Bose–Bose mixture on the sodalite net at filling 1/2 + 1/2

Each site of the infinite sodalite net (the corners and edges of space-filling truncated octahedra) holds any number of bosons a and b, with n = n_a + n_b. A site has 4 neighbours.
H = −Σ_⟨ij⟩ K_ij + Σ u_i, with K_ij = a_i†a_j + b_i†b_j + h.c. and u = 5n_a(n_a − 1) + 5n_b(n_b − 1) + (5/2)n_a n_b.
Bound e, the lowest energy per site at mean density ⟨n_a⟩ = 1/2 and ⟨n_b⟩ = 1/2.

Bounds and percentage ranges are rounded outwards (lower ends down, upper ends up). Gaps and other percentages come from the printed numbers.

Anderson's bound writes H as a sum of overlapping cluster Hamiltonians h, each at least its lowest level. Single bonds need no chemical potential here. Each h conserves N = Σ n, so small N can be diagonalized (levels at or near the minimum are rounded down, to certified floors). For the tail of large N, h is bounded by a sum of one-site floors, since ±K_ij ≤ n_i + n_j, and minimizing over the composition gives u ≥ (25/8)n² − 5n.
A bond has h = −K₁₂ + ¼(u₁ + u₂). On |a, b⟩, |ab, 0⟩ (symmetrized) it is [0, −2; −2, 5/8]. For N = 0…4 the lowest levels, with their (N_a, N_b), are 0, −1 (1, 0), −1.7118 (1, 1), −1.5 (2, 1), −0.979 (2, 2). For whole n the floor is 0.78125n² − 2.25n ≥ 2n − 5.71875 on each end, so h ≥ 2N − 11.4375, which is at least −1.4375 from N = 5 on. So e ≥ 2 × (−1.7118) ≥ −3.424.

For the star of bonds around a site, let h be 0.56u + 0.23n at the centre, plus the mean of 0.44u + 0.46n − 2K over its 4 neighbours. For N = 0…8 the lowest levels, with their (N_a, N_b), are 0, −0.829 (1, 0), −1.427 (1, 1), −1.697 (2, 1), −1.899 (2, 2), −1.9024 (3, 2), −1.838 (3, 3), −1.576 (4, 3), −1.25 (4, 4), and none is below −0.673 from there to N = 12. For whole n the floor is 1.75n² − 4.57n ≥ 0.79n − 3.72 on the centre and 0.34375n² − 0.935n ≥ 0.79n − 2.08125 on each of 4 tips, so h ≥ 0.79N − 12.045, which is at least −1.775 from N = 13 on. The stars add up to H with u replaced by u + 0.69n, so e ≥ −0.69 − 1.9024 ≥ −2.593.

Trial states bound e from above. The best Gutzwiller product of one-site states that was found has probabilities P(0), P(1), … ≈ 0.245, 0.529, 0.206, 0.019, 0.001, <0.001, … with |⟨a⟩| = 0.64 and |⟨b⟩| = 0.64. From its unrounded amplitudes, on-site energy 1.121 and hopping −3.3197 give e ≤ −2.198. Products of clusters of 2 sites, holding 1/4 of the bonds, give −2.223. Those of 3 sites, holding 1/3 of the bonds, give −2.232.

In the table, a cluster's bonds first have equal weights within a class, each with its share of its ends. Then each u, n_a, n_b and bond gets its own weight. The chemical potential is optimized for every entry. Sectors up to the listed N are certified one by one, on symmetric states, which hold the lowest level by Perron–Frobenius. Gaps from the reweighted bounds to −2.232 are relative to T = 3.33, the size of the hopping energy in the cluster product.
clusters | sites | N ≤ | states in the largest sector | e ≥ (equal) | e ≥ (reweighted) | gap | seconds
bonds | 2 | 18 | 50 | −3.424 | −3.424 | 36% | 0.7
pairs of adjacent bonds | 3 | 8 | 117 | −2.856 | −2.850 | 19% | 0.5
4-rings | 4 | 10 | 428 | −2.777 | −2.777 | 16% | 1
stars | 5 | 13 | 3836 | −2.596 | −2.593 | 11% | 5

For the stars, leaving the weights of n or of u unoptimized gives −2.593 or −2.596. With all weights free, also making equivalent sites agree on every P(n) up to n = 4 gives −2.591. At the reweighted optimum (−2.593) the 5-site cluster has N = 5, and P(n) ≈ 0.236, 0.543, 0.208, 0.013, <0.001, … on a site of degree 4, against 0.243, 0.532, 0.206, 0.018, 0.001, <0.001, … in the cluster product. Thus −2.591 ≤ e ≤ −2.232, and the Gutzwiller bound is too high by 1.0% to 12% of T.

With the hopping scaled by s, using reweighted 4-rings:
s | e ≥ | Gutzwiller e ≤
1/4 | −0.323 | −0.108
1/2 | −1.048 | −0.676
3/4 | −1.888 | −1.397
5/4 | −3.695 | −3.049
3/2 | −4.630 | −3.934
2 | −6.537 | −5.764
As e is concave in s, the true hopping energy at s = 1 is at least (−6.537 + 2.232)/1 = −4.305 and at most (−2.232 + 0.323)/0.75 < −2.545.